Building the Kantorovich potential of four electrons on 9 sites of a square lattice

A finite lattice model has four electrons, at most one per site. The sites are A (1,0), B (1,1), C (0,2), D (1,2), E (2,2), F (1,3), G (2,3), H (3,3), J (4,3):

    A
    B
  C D E
    F G H J

The softened Coulomb pair energy 120/√(r² + 1) is rounded to w = 85, 69, 54, 49, 40, 38, 36, 32, 28, 28 at squared distances r² = 1, 2, 4, 5, 8, 9, 10, 13, 17, 18. The mean occupations are ρ = A 0.2, B 0.4, C 0.4, D 0.8, E 0.6, F 0.6, G 0.2, H 0.2, J 0.6. A plan is a mixture of configurations (lists of occupied sites) with these means, and V is the least mean repulsion of any plan. No quantum state with these occupations has less.

The pair energies are
   B  C  D  E  F  G  H  J
A 85 49 54 49 38 36 32 28
B    69 85 69 54 49 40 32
C       85 54 69 49 36 28
D          85 85 69 49 36
E             69 85 69 49
F                85 54 38
G                   85 54
H                      85

Given any potential u on the sites, call a configuration's repulsion minus its sum of u its net energy. If c is the lowest of the 126 net energies, averaging gives V ≥ c + Σ u_i ρ_i. Start from the potential of ρ less the one unit of charge nearest the site (its own first), rounded: u = A 124, B 172, C 162, D 209, E 195, F 183, G 185, H 150, J 111. The lowest is ADFH, with c = 312 − 124 − 209 − 183 − 150 = −354, so V ≥ −354 + 686 = 332.

If every lowest configuration has at most k electrons in a set S, but ρ(S) > k, raising u on S by δ gains δ(ρ(S) − k), until a fuller configuration ties. Each step scans many sets for an S with a large gain. It lists the configurations that are lowest, then one that ties with them soonest and its present net energy. A site written twice counts double, and is raised by 2δ.
1. S = DE has ρ = 1.4 but gets 1 from ADFH. ADEH has 2 there, at 338 − 124 − 209 − 195 − 150 = −340, so δ = 14. Now u = (124, 172, 162, 223, 209, 183, 185, 150, 111), c = −368, V ≥ 337.6.
2. S = BCF has ρ = 1.4 but gets at most 1 from ADEH, ADFH, CDEJ. BEFJ has 2 there, at 311 − 172 − 209 − 183 − 111 = −364, so δ = 4. Now u = (124, 176, 166, 223, 209, 187, 185, 150, 111), c = −372, V ≥ 339.2.
3. S = ABCDEFG has ρ = 3.2 but gets 3 from ADFH, BEFJ, CDEJ. ADEF has 4 there, at 380 − 124 − 223 − 209 − 187 = −363, so δ = 9. Now u = (133, 185, 175, 232, 218, 196, 194, 150, 111), c = −399, V ≥ 341.
4. S = BCDFG has ρ = 2.4 but gets 2 from ADEF, ADEG, ADFH, BEFJ, CDEJ. BCEG has 3 there, at 375 − 185 − 175 − 218 − 194 = −397, so δ = 2. Now u = (133, 187, 177, 234, 218, 198, 196, 150, 111), c = −403, V ≥ 341.8.
5. S = BCDF has ρ = 2.2 but gets at most 2 from ADEF, ADEG, ADFH, BCEG, BDGJ, BEFJ, CDEJ. BDFH has 3 there, at 367 − 187 − 234 − 198 − 150 = −402, so δ = 1. Now u = (133, 188, 178, 235, 218, 199, 196, 150, 111), c = −405, V ≥ 342.
6. S = CDEFFGGHJ has ρ = 4.2 but gets 4 from ADEF, ADFH, BCEG, BDFH, BDGJ, BEFJ, CDEJ. DEFJ has 5 there, at 362 − 235 − 218 − 199 − 111 = −401, so δ = 4. Now u = (133, 188, 182, 239, 222, 207, 204, 154, 115), c = −421, V ≥ 342.8.
7. S = ABCCDFFGJ has ρ = 4.2 but gets 4 from ADEF, ADFH, BCEG, BDFH, BDGJ, BEFJ, CDEJ, DEFJ. BDFJ has 5 there, at 330 − 188 − 239 − 207 − 115 = −419, so δ = 2. Now u = (135, 190, 186, 241, 222, 211, 206, 154, 117), c = −429, V ≥ 343.2.

The lowest configurations can now be mixed into ρ, and such a plan attains the bound:
probability | configuration | repulsion | sum of u
0.2 | ADEF | 54 + 49 + 38 + 85 + 85 + 69 = 380 | 809
0.2 | BDFH | 85 + 54 + 40 + 85 + 49 + 54 = 367 | 796
0.2 | BDGJ | 85 + 49 + 32 + 69 + 36 + 54 = 325 | 754
0.2 | CDEJ | 85 + 54 + 28 + 85 + 36 + 49 = 337 | 766
0.2 | CEFJ | 54 + 69 + 28 + 69 + 49 + 38 = 307 | 736
Hence V = 0.2·380 + 0.2·367 + 0.2·325 + 0.2·337 + 0.2·307 = 343.2, which is 74.64 below the mean field, Σ_{i<j} w_ij ρ_i ρ_j = 417.84. Relative to that 74.64, the gap was 15% initially, 5.4% after step 2, 1.9% after step 4 and 0.54% after step 6.